Weighted cluster bounds for the extended Hubbard model on the Union Jack lattice at n = 1

Spin-½ electrons move on an infinite two-dimensional lattice with sites A and B in each cell. Each cell's bonds, with the far end's cell offset in brackets, are of two types:
  α (half-diagonals): A–B, B–A(1,0), B–A(0,1), B–A(1,1)
  β (sides): A–A(1,0), A–A(0,1)
Coordination numbers are 8 for A, and 4 for B.

  H = Σ_bonds [−t T_ij + V q_i q_j] + Σ_sites (U/2) q_i²,

with T_ij = Σ_σ (c†_iσ c_jσ + h.c.) and q_i = n_i − 1. Here t = 1, V = 0.5 and U = 4. There is n = 1 electron per site, and e is the ground-state energy per site. How well do clusters of 2 to 8 sites bound e from below?

Bounds are rounded outwards (lower ones down, upper ones up), and levels are rounded down unless marked “about”. Unless stated otherwise, gaps and percentages come from the printed numbers.

Single bonds. Sharing each site's terms equally among its bonds writes H as a sum of two-site operators h.
  α, 4 per cell (1 = A, 2 = B): h = −T_12 + 0.5 q_1 q_2 + 0.25 q_1² + 0.5 q_2². Its covalent and even ionic singlets form [[0, −2], [−2, 0.25]]. With N = 0 to 4 electrons the lowest levels are 1.25, 0.375 − 0.125√65 ≥ −0.6328, 0.125 − 0.125√257 ≥ −1.8790, 0.375 − 0.125√65 ≥ −0.6328 and 1.25.
  β, 2 per cell (1 = A, 2 = A): h = −T_12 + 0.5 q_1 q_2 + 0.25(q_1² + q_2²). Its covalent and even ionic singlets form [[0, −2], [−2, 0]]. The levels are 1, −0.75, −2, −0.75 and 1.
The minima add, so e ≥ [4 × (−1.879) + 2 × (−2)]/2 = −5.7580.

Upper bounds come from trial states. Uncorrelated sites, filled at random so as to minimize just the on-site terms, have energy 0. A Hartree–Fock state in a doubled cell (local spins up to 0.15, hardly any net spin) gives e ≤ −1.0454. Separate strips holding 7/9 of the bonds, in matrix-product states of bond dimension 120, give e ≤ −0.9707. A gap is the distance from a lower bound to −1.0454, relative to the energy 1.0454 gained over the uncorrelated sites.

Anderson's clusters. Averaging a ground state over the lattice's symmetries keeps its energy and gives equivalent terms equal means. So if a cluster operator h has the same total coefficient, for each type of term, as one cell of H − μ Σ q_i, then 2e = ⟨h⟩, which is at least the lowest level λ of h over all sectors of particle number and Sᶻ. Each bound has its own best μ, and a cluster's means refer to a mixture of the lowest states of h with the right density. The table gives the lower bound on e when each total is shared equally, and when the shares are optimized. Sites are named by position, so B10 is site B of cell (1,0).
row | sites | shape | bonds | largest sector | equal weights | optimized | gap | seconds
(a) | A00 B00 A01 | triangle | 2α 1β | 9 | −2.6411 | −2.6411 | 153% | <0.1
(b) | B00 A01 B01 A11 | two triangles | 4α 1β | 36 | −2.5579 | −2.5579 | 145% | <0.1
(c) | A00 B00 A01 A10 | two triangles | 3α 2β | 36 | −2.2710 | −2.0695 | 98% | 0.1
(d) | A00 B00 A01 A10 A11 | four triangles | 4α 4β | 100 | −1.7973 | −1.7973 | 72% | <0.1
(e) | A00 B00 A01 B01 A10 A11 | five triangles | 6α 4β | 400 | −1.9402 | −1.7051 | 63% | 0.7
(f) | B00 A01 B01 A02 B02 A11 A12 | six triangles | 8α 4β | 1225 | −1.8272 | −1.6577 | 59% | 1
(g) | A00 B00 A01 B01 A02 A10 A11 | six triangles | 7α 5β | 1225 | −1.8346 | −1.6839 | 61% | 5
(h) | A00 B00 A01 B01 A02 A10 A11 A12 | eight triangles | 8α 7β | 4900 | −1.7062 | −1.6404 | 57% | 7
With equal weights (e), (f) and (g) each lose to some smaller cluster. Optimized, (e) with 6 sites beats every equal-weight row.

Number the sites as listed, from 1. Row (c) has bonds α 12 23 24, β 13 14. Its optimized weights, at μ = 1.01, round to
  h = −1.38 T_12 − 2.62(T_23 + T_24)/2 − 2(T_13 + T_14)/2 + 1.41 q_1² + 0.59(q_3² + q_4²)/2 + 2 q_2² + 1.48 q_1 q_2 + 0.52(q_2 q_3 + q_2 q_4)/2 + (q_1 q_3 + q_1 q_4)/2 − 1.03 q_1 + 0.02(q_3 + q_4)/2 − 1.01 q_2.
With 0, 1, 2, … electrons the lowest levels are about 9.02, 1.80, −3.64, −4.091, −4.141, −3.87, −2.03, 0.58, 4.98. The proved minimum gives e ≥ −4.1411/2 ≥ −2.0706. A separate certificate, not shown, has less rounded coefficients, and its own minimum over all particle numbers gives −2.0695.

Row (e) has bonds α 12 23 25 26 34 46, β 13 15 36 56. Its optimized weights, at μ = 1.14, round to
  h = −1.31(T_12 + T_25)/2 − 1.91(T_23 + T_26)/2 − 0.78(T_34 + T_46)/2 − 0.82(T_13 + T_56)/2 − 0.48 T_15 − 0.7 T_36 + 0.58(q_1² + q_5²)/2 + 1.42(q_3² + q_6²)/2 + 1.87 q_2² + 0.13 q_4² + 0.95(q_1 q_2 + q_2 q_5)/2 + 1.14(q_2 q_3 + q_2 q_6)/2 − 0.09(q_3 q_4 + q_4 q_6)/2 + 0.56(q_1 q_3 + q_5 q_6)/2 + 0.06 q_1 q_5 + 0.38 q_3 q_6 − 0.36(q_1 + q_5)/2 − 0.78(q_3 + q_6)/2 − 0.97 q_2 − 0.17 q_4.
The levels are about 9.28, 3.40, −0.77, −1.97, −2.94, −3.30, −3.413, −3.408, −3.28, −2.28, −0.93, 0.94, 4.72. The proved minimum gives e ≥ −3.4130/2 = −1.7065. A separate certificate with less rounded coefficients gives −1.7051.

Row (h) has bonds α 12 23 26 27 34 45 47 48, β 13 16 35 37 58 67 78. In its certificate, at μ = 0.87, h is the sum over rows of the coefficient times the average of the operators.
operators | equal share | mean at equal shares (uncertified) | optimized coefficient, rounded
T_ij on α bonds, total −4:
  T_12, T_26, T_45, T_48 | 1/2 | 0.91 | −1.51
  T_23, T_27, T_34, T_47 | 1/2 | 0.90 | −2.49
T_ij on β bonds, total −2:
  T_13, T_35, T_67, T_78 | 4/7 | 0.50 | −1.17
  T_16, T_58 | 2/7 | 0.78 | −0.24
  T_37 | 1/7 | 0.21 | −0.59
q_i² on A, total 2:
  q_1², q_5², q_6², q_8² | 2/3 | 0.35 | 0.38
  q_3², q_7² | 1/3 | 0.43 | 1.62
q_i q_j on α bonds, total 2:
  q_1 q_2, q_2 q_6, q_4 q_5, q_4 q_8 | 1/2 | −0.09 | 0.56
  q_2 q_3, q_2 q_7, q_3 q_4, q_4 q_7 | 1/2 | −0.09 | 1.44
q_i q_j on β bonds, total 1:
  q_1 q_3, q_3 q_5, q_6 q_7, q_7 q_8 | 4/7 | −0.05 | 0.6
  q_1 q_6, q_5 q_8 | 2/7 | −0.07 | 0.06
  q_3 q_7 | 1/7 | −0.01 | 0.34
q_i on A, total −0.87:
  q_1, q_5, q_6, q_8 | 2/3 | −0.02 | −0.29
  q_3, q_7 | 1/3 | 0.04 | −0.58
The terms that leave no choice add 2(q_2² + q_4²)/2 − 0.87(q_2 + q_4)/2.
The levels are about 8.74, 4.59, 1.01, −0.90, −2.13, −2.80, −3.20, −3.267, −3.281, −3.22, −3.11, −2.79, −2.28, −1.30, 0.34, 2.57, 5.26. The proved minimum gives e ≥ −3.2809/2 ≥ −1.6405. A separate certificate with less rounded coefficients gives −1.6404. Equal weights let ⟨T_16⟩ exceed ⟨T_37⟩ by 0.57, and the optimum brings both to about 0.53.

Reweighting (h) gains 0.0658, or 10% of its gap at equal weights. By the unrounded bounds of separate runs, reweighting only T_ij gives 37% of that gain, only q_i² gives 10%, only q_i q_j gives 7% and only q_i gives 2%. Reweighting all but T_ij gives 37%, all but q_i² gives 47%, all but q_i q_j gives 96% and all but q_i gives 91%.

The gap 0.5950 of (h) splits among the terms of H by the difference of their uncertified means:
term | coefficient per site | mean in the bound | in the best trial state | part of the gap
T_ij on α bonds | −2 | 0.8760 | 0.7214 | 0.309
T_ij on β bonds | −1 | 0.5332 | 0.4804 | 0.053
q_i² on A | 1 | 0.3788 | 0.5038 | 0.125
q_i² on B | 1 | 0.3721 | 0.4583 | 0.086
q_i q_j on α bonds | 1 | −0.0867 | −0.0730 | 0.014
q_i q_j on β bonds | 0.5 | −0.0386 | −0.0226 | 0.008

Result: −1.6404 ≤ e ≤ −1.0454, a gap of 57%. The lower bound comes from the separate certificate for row (h).